Bounds on the lowest ²Σ⁺ and ⁴Σ⁺ levels of LiHeH₂⁴⁺ (line, R = 2.5 bohr)

Three electrons move in the continuum around fixed nuclei: Li, He, H(1) and H(2) lie on a line in that order, with spacing R, where R = 2.5. In atomic units Ĥ = h₁ + h₂ + h₃ + 1/r₁₂ + 1/r₁₃ + 1/r₂₃, with h = −∇²/2 − 3/r_Li − 2/r_He − 1/r_H(1) − 1/r_H(2). Energies omit the nuclear repulsion, 1/2.5 + 2/2.5 + 6/2.5 + 2/5 + 3/5 + 3/7.5 = 5. The point group is C∞v, of whose rotations about the z axis only multiples of 45° are used to sort the states. In each of the sectors ²Σ⁺ (totally symmetric) and ⁴Σ⁺, the levels are E₀ ≤ E₁ ≤ …, with each multiplet counted once. Enclose E₀.

Bounds are rounded outwards (lower ones and ρ down, upper ones up). Percentage gaps come from the printed numbers.

The simplest bound unites the centres. With the hydrogen-like g_A = −∇²/2 − 7/r_A, h = (3/7)g_Li + (2/7)g_He + (1/7)g_H(1) + (1/7)g_H(2), so dropping the repulsion and filling each g's shells gives at least −55.125 for doublets (1s² 2s) and −36.75 for quartets (1s 2s 2p). The states of h below −1.02 are counted by the eigenvalues above 1 of its Birman–Schwinger kernel. Expanding that in 2024 Sturmians, with a bound on the rest, shows that eigenvalue number 30 is at most 0.985, so there are only 29: 11×σ + 6×π + 2×δ + φ. Gaussian orbitals |i⟩ approximate those, and 5×σ + 2×π more allow for correlation. Bounds on their residuals prove h ≥ Σ eᵢ|i⟩⟨i| − 1.02(1 − P), where P projects on all 38. These are the main ones used below, with their radius about the centre of charge, their mean inverse distance from each kind of centre (which shows where they sit) and their e:

orbital | √⟨r²⟩ | ⟨1/r_Li⟩ | ⟨1/r_He⟩ | ⟨1/r_H(1)⟩ | ⟨1/r_H(2)⟩ | e
1σ | 2.54 | 3.00 | 0.40 | 0.20 | 0.13 | −5.645
2σ | 0.883 | 0.43 | 1.98 | 0.39 | 0.20 | −3.811
3σ | 2.04 | 0.67 | 0.67 | 0.46 | 0.20 | −2.444
1π | 2.50 | 0.69 | 0.48 | 0.24 | 0.15 | −2.277
4σ | 2.6 | 0.36 | 0.58 | 0.89 | 0.33 | −2.224
5σ | 3.6 | 0.78 | 0.31 | 0.19 | 0.13 | −1.998
6σ | 3.8 | 0.25 | 0.44 | 0.46 | 0.63 | −1.754
1δ | 3.1 | 0.38 | 0.38 | 0.24 | 0.16 | −1.479
1φ | 4.1 | 0.26 | 0.28 | 0.21 | 0.15 | −1.047

Without repulsion a configuration has its bare energy, the sum of its e. Bazley's projection restores part of the repulsion: by Cauchy–Schwarz, 1/r₁₂ is at least the operator that is (Q r₁₂ Q)⁻¹ on a set Q of orbital pairs and 0 elsewhere. One use of it is to split Ĥ into pairs, as half the sum of hᵢ + hⱼ + 2/rᵢⱼ. Each term is then above −8.644 (³Σ⁺) as a triplet and −8.665 (¹Σ⁺) as a singlet. That gives (3/4)(−8.644 − 8.665) ≥ −12.982 for doublets, which have on average 3/2 pairs of each kind, and (3/2)(−8.644) ≥ −12.966 for quartets, whose three pairs are all triplets. With the three projected repulsions kept together, a state with an electron outside P is only known to lie above the other two electrons' bound plus that electron's −1.02. That is a ceiling on the bounds, at −9.727 − 1.02 = −10.747 for doublets and −9.045 − 1.02 = −10.065 for quartets. With all pairs in Q, the sectors with the lowest bounds are:

sector | lowest configuration | bare | configurations | E₀ ≥
²Σ⁺ | (1σ)² 2σ | −5.645 − 5.645 − 3.811 = −15.101 | 2626 | −12.716
²Π | (1σ)² 1π | −5.645 − 5.645 − 2.277 = −13.567 | 3296 | −11.099
²Δ | (1σ)² 1δ | −5.645 − 5.645 − 1.479 = −12.769 | 2142 | ceiling
²Φ | (1σ)² 1φ | −5.645 − 5.645 − 1.047 = −12.337 | 1273 | ceiling
⁴Σ⁺ | 1σ 2σ 3σ | −5.645 − 3.811 − 2.444 = −11.900 | 1096 | −10.731
⁴Π | 1σ 2σ 1π | −5.645 − 3.811 − 2.277 = −11.733 | 1542 | −10.338
⁴Δ | 1σ 2σ 1δ | −5.645 − 3.811 − 1.479 = −10.935 | 980 | ceiling
⁴Φ | 1σ 2σ 1φ | −5.645 − 3.811 − 1.047 = −10.503 | 576 | ceiling
⁴Σ⁻ | 1σ (1π)² | −5.645 − 2.277 − 2.277 = −10.199 | 712 | ceiling

The next bare energies in ²Σ⁺ are (1σ)² 3σ at −13.734, (1σ)² 4σ at −13.514 and (1σ)² 5σ at −13.288. The next bare energies in ⁴Σ⁺ are 1σ 2σ 4σ at −11.680, 1σ 2σ 5σ at −11.454 and 1σ 2σ 6σ at −11.210. With Q limited to pairs of the lowest orbitals (36 s in all), the ceiling and the first two levels' bounds are:

orbitals | ²Σ⁺ ceiling | E₀ ≥ | E₁ ≥ | ⁴Σ⁺ ceiling | E₀ ≥ | E₁ ≥
2 | −10.941 | −12.944 | −12.366 | −10.084 | −11.509 | −11.289
3 | −10.929 | −12.917 | −12.134 | −10.076 | −11.281 | −11.055
5 | −10.927 | −12.916 | −12.132 | −10.076 | −11.281 | −11.055
7 | −10.900 | −12.886 | −11.739 | −10.073 | −10.808 | −10.751
11 | −10.893 | −12.875 | −11.730 | −10.071 | −10.749 | −10.424
18 | −10.891 | −12.871 | −11.727 | −10.070 | −10.744 | −10.413
29 | −10.880 | −12.859 | −11.715 | −10.069 | −10.741 | −10.401
33 | −10.871 | −12.846 | −11.706 | −10.067 | −10.736 | −10.393
38 | −10.747 | −12.716 | −11.579 | −10.065 | −10.731 | −10.374

For a normalized ψ of K symmetrized correlated Gaussians, λ = ⟨Ĥ⟩ is an upper bound and r = (Ĥ − λ)ψ is the residual. If λ < ρ ≤ E₁, then (Ĥ − E₀)(Ĥ − ρ) ≥ 0, which gives Temple's E₀ ≥ λ − ‖r‖²/(ρ − λ). Even with half its kinetic energy, h is certified to stay above −12.8. So with T the electrons' kinetic energy and any s > 0, Ĥ + c ≥ (T + s)/2 for c = 38.4 + s/2. Dividing the product by Ĥ + c discounts the residual's short wavelengths, and gives the weighted bound E₀ ≥ λ − μ(ρ + c)/(ρ − λ) for a certified μ ≥ 2⟨r|(T + s)⁻¹|r⟩. Both norms are rounded up far enough to cover the rounding of λ.

²Σ⁺ has ρ = −11.579, s = 10 and c = 43.4:

K | λ | ‖r‖² | μ | Temple's bound | weighted bound | seconds
4 | −12.387 | 30.3 | 0.248 | −49.9 | −22.154 | 0.3
8 | −12.499 | 22.8 | 0.0928 | −37.3 | −15.709 | 0.7
16 | −12.536 | 13.7 | 0.0237 | −26.9 | −13.325 | 1.7
32 | −12.546 | 6.95 | 0.00614 | −19.74 | −12.749 | 4.4
64 | −12.5492 | 3.94 | 0.00163 | −16.62 | −12.6027 | 14
128 | −12.5498 | 1.93 | 0.000320 | −14.54 | −12.5603 | 56
256 | −12.55000 | 0.977 | 5.70×10⁻⁵ | −13.56 | −12.55187 | 220

In the last row ρ − λ = 0.97100, so the weighted bound subtracts 5.70×10⁻⁵·31.821/0.97100 ≤ 0.00187.

⁴Σ⁺ has ρ = −10.374, s = 10 and c = 43.4:

K | λ | ‖r‖² | μ | Temple's bound | weighted bound | seconds
4 | −10.508 | 21.5 | 0.207 | −171.0 | −61.526 | 0.4
8 | −10.630 | 15.1 | 0.0805 | −69.7 | −21.016 | 0.8
16 | −10.675 | 10.7 | 0.0387 | −46.3 | −14.922 | 2.0
32 | −10.700 | 8.63 | 0.0196 | −37.2 | −12.686 | 5.2
64 | −10.710 | 5.14 | 0.00616 | −26.1 | −11.316 | 14
128 | −10.713 | 2.62 | 0.00145 | −18.45 | −10.855 | 48
256 | −10.7140 | 1.33 | 0.000325 | −14.63 | −10.7456 | 180

In the last row ρ − λ = 0.3400, so the weighted bound subtracts 0.000325·33.026/0.3400 ≤ 0.0316.

Here are the lower bounds together. In brackets is each one's gap to the best upper bound, relative to the ionization energy (the ion's ground energy, from a separate trial function, less this level's upper bound: −9.569 + 12.550 = 2.981 for ²Σ⁺) and the mean electron repulsion (0.988 for ⁴Σ⁺).

method | ²Σ⁺ | ⁴Σ⁺
united centres | −55.125 (1428%) | −36.75 (2635%)
bare | −15.101 (86%) | −11.900 (120%)
pairs | −12.982 (14%) | −12.966 (228%)
Bazley, 38 orbitals | −12.716 (5.6%) | −10.731 (1.7%)
Temple | −13.56 (34%) | −14.63 (396%)
weighted | −12.55187 (0.063%) | −10.7456 (3.2%)
E₀ ∈ | [−12.55187, −12.55000] | [−10.731, −10.7140]

⁴Σ⁺ − ²Σ⁺ is in [1.81900, 1.83787], and the first row whose bound on ⁴Σ⁺ proves that order is "bare". Adding 5 for the centres puts ²Σ⁺ above −7.552, at least 1.670 above separated ground-state Li⁺ + He⁺ + H⁺ + H⁺ (at most −(3 − 5/16)² − 2 ≤ −9.222, by a screened 1s² trial function). Adding 5 for the centres puts ⁴Σ⁺ above −5.731, at least 1.269 above separated ground-state Li²⁺ + He⁺ + H + H⁺ (−9/2 − 2 − 1/2 = −7). The lowest doublet is ²Σ⁺, as the same methods give ²Π ≥ −11.099 and at least −10.747 in every other sector. The lowest quartet is ⁴Σ⁺, as the same methods give ⁴Π ≥ −10.338 and at least −10.065 in every other sector. The last trial functions have these means, which are not bounds (Σ runs over the electrons or their pairs, and equivalent centres are averaged):

state | kinetic energy | r₁₂ | Σ1/rᵢⱼ | Σ1/r_Li | Σ1/r_He | Σ1/r_H(1) | Σ1/r_H(2)
²Σ⁺ | 9.284 | 2.06 | 2.364 | 5.767 | 2.809 | 0.810 | 0.469
⁴Σ⁺ | 7.173 | 3.64 | 0.988 | 3.624 | 2.787 | 1.637 | 0.792